Making a bootstrap see the offset charge of a loop of three Josephson junctions

Superconducting islands 1 and 2 and the ground, 0, are joined by the junctions 1–0, 1–2 (flux phase π) and 2–0 (area 0.5). A junction of the default area, 1, has capacitance C and Josephson energy 0.5, in units of e²/2C. H = 4(n − g)ᵀc⁻¹(n − g) + V, where c is the capacitance matrix in units of C, nⱼ = −i ∂/∂φⱼ counts Cooper pairs, with no cut-off, the offset charges are g = (0.4, 0), and
  V = −0.5 cos φ₁ − 0.25 cos φ₂ + 0.5 cos(φ₁ − φ₂).
Bound the ground energy E₀.

Bounds, including those on the charging energy, ε and the shift, are rounded outwards (lower ones down, upper ones up). Gaps and percentages come from the printed numbers.

Here c = [2, −1; −1, 1.5], so the charging energy at g = 0 is 3n₁² + 4n₁n₂ + 4n₂². With the offsets it is 3n₁² + 4n₁n₂ + 4n₂² − 2.4n₁ − 1.6n₂ + 0.48. With uⱼ = exp(iφⱼ), n − g has the same commutators as n, so squares alone can't prove more than the ground energy at g = 0. But charges are integers, which makes each of these products P nonnegative:
  n₁(n₁ − 1), n₂(n₂ − 1), (n₁ + n₂)(n₁ + n₂ − 1), (n₁ − n₂)(n₁ − n₂ − 1)

Subtracting
  0.5n₁(n₁ − 1) + 1.6(n₁ + n₂)(n₁ + n₂ − 1)
leaves the charging energy 0.9n₁² + 0.8n₁n₂ + 2.4n₂² − 0.3n₁ + 0.48, which is at least 0.453 for all real n. Its offset can only raise the energy, so E₀ ≥ 0.453 + min ε, where ε is the local energy of any exp F under 0.9n₁² + 0.8n₁n₂ + 2.4n₂² + V. Take
  F = 0.36 cos φ₁ + 0.07 cos φ₂ − 0.17 cos(φ₁ − φ₂)
  ∂₁F = −0.36 sin φ₁ + 0.17 sin(φ₁ − φ₂)
  ∂₂F = −0.07 sin φ₂ − 0.17 sin(φ₁ − φ₂)
  ε = −0.100325 − 0.1522 cos φ₁ − 0.0514 cos φ₂ + 0.05832 cos 2φ₁ + 0.01008 cos(φ₁ + φ₂) + 0.06492 cos(φ₁ − φ₂) + 0.00588 cos 2φ₂ − 0.0306 cos(2φ₁ − φ₂) − 0.0238 cos(φ₁ − 2φ₂) + 0.036125 cos(2φ₁ − 2φ₂)
A sum of squares proves ε ≥ −0.24, so E₀ ≥ 0.213. On the charge states (−1, 0), (−1, 1), (0, 0), (1, −1), (1, 0),
  H = [5.88, −0.125, −0.25, 0, 0; −0.125, 4.28, 0.25, 0, 0; −0.25, 0.25, 0.48, 0.25, −0.25; 0, 0, 0.25, 2.68, −0.125; 0, 0, −0.25, −0.125, 1.08],
and the vector (0.04, −0.06, 1, −0.09, 0.33) gives E₀ ≤ 0.3495.

Level L imposes ⟨O†O⟩ ≥ 0 on products of up to L of V's exponentials, or up to L − 1 and one charge, and ⟨O†PO⟩ ≥ 0 on products of up to L − 1. The duals are checked exactly. The gap is the distance to the best upper bound, relative to the shift E₀(g) − E₀(0) ≈ 0.427.

L | free moments | lower bound without P | with P | gap | seconds
1 | 20 | −0.15 | 0.217 | 0.30 | 0.02
2 | 98 | −0.08253 | 0.34378 | 0.0021 | 0.3
3 | 248 | −0.0821660 | 0.3446768 | 5.9×10⁻⁶ | 6

A trial state with all |nⱼ| ≤ 15 gives E₀ ≤ 0.3446793. At g = 0, the last bound without P and a similar trial state put E₀(0) in [−0.0821660, −0.0821647], so the shift lies in [0.4268415, 0.4268453].

kept at level 2 (selected cases) | lower bound | part of the full gain
no P | −0.0826 | 0%
only ⟨P⟩ ≥ 0 | 0.2902 | 87.5%
only single islands' P | 0.2518 | 78.4%
only P = n₁(n₁ − 1) | 0.2101 | 68.7%
only P = n₂(n₂ − 1) | −0.0826 | 0%
only P = (n₁ + n₂)(n₁ + n₂ − 1) | 0.3099 | 92.1%
everything | 0.3437 | 100%

The last optimum without P has ⟨n⟩ = g, and its least ⟨P⟩ is ⟨(n₁ + n₂)(n₁ + n₂ − 1)⟩ = −0.23, which no integer charge allows.

As the first offset varies:

g₁ | E₀, from level 2 and a trial state
0 | [−0.08253, −0.08216]
0.1 | [−0.05424, −0.05371]
0.2 | [0.03022, 0.03091]
0.3 | [0.16748, 0.16844]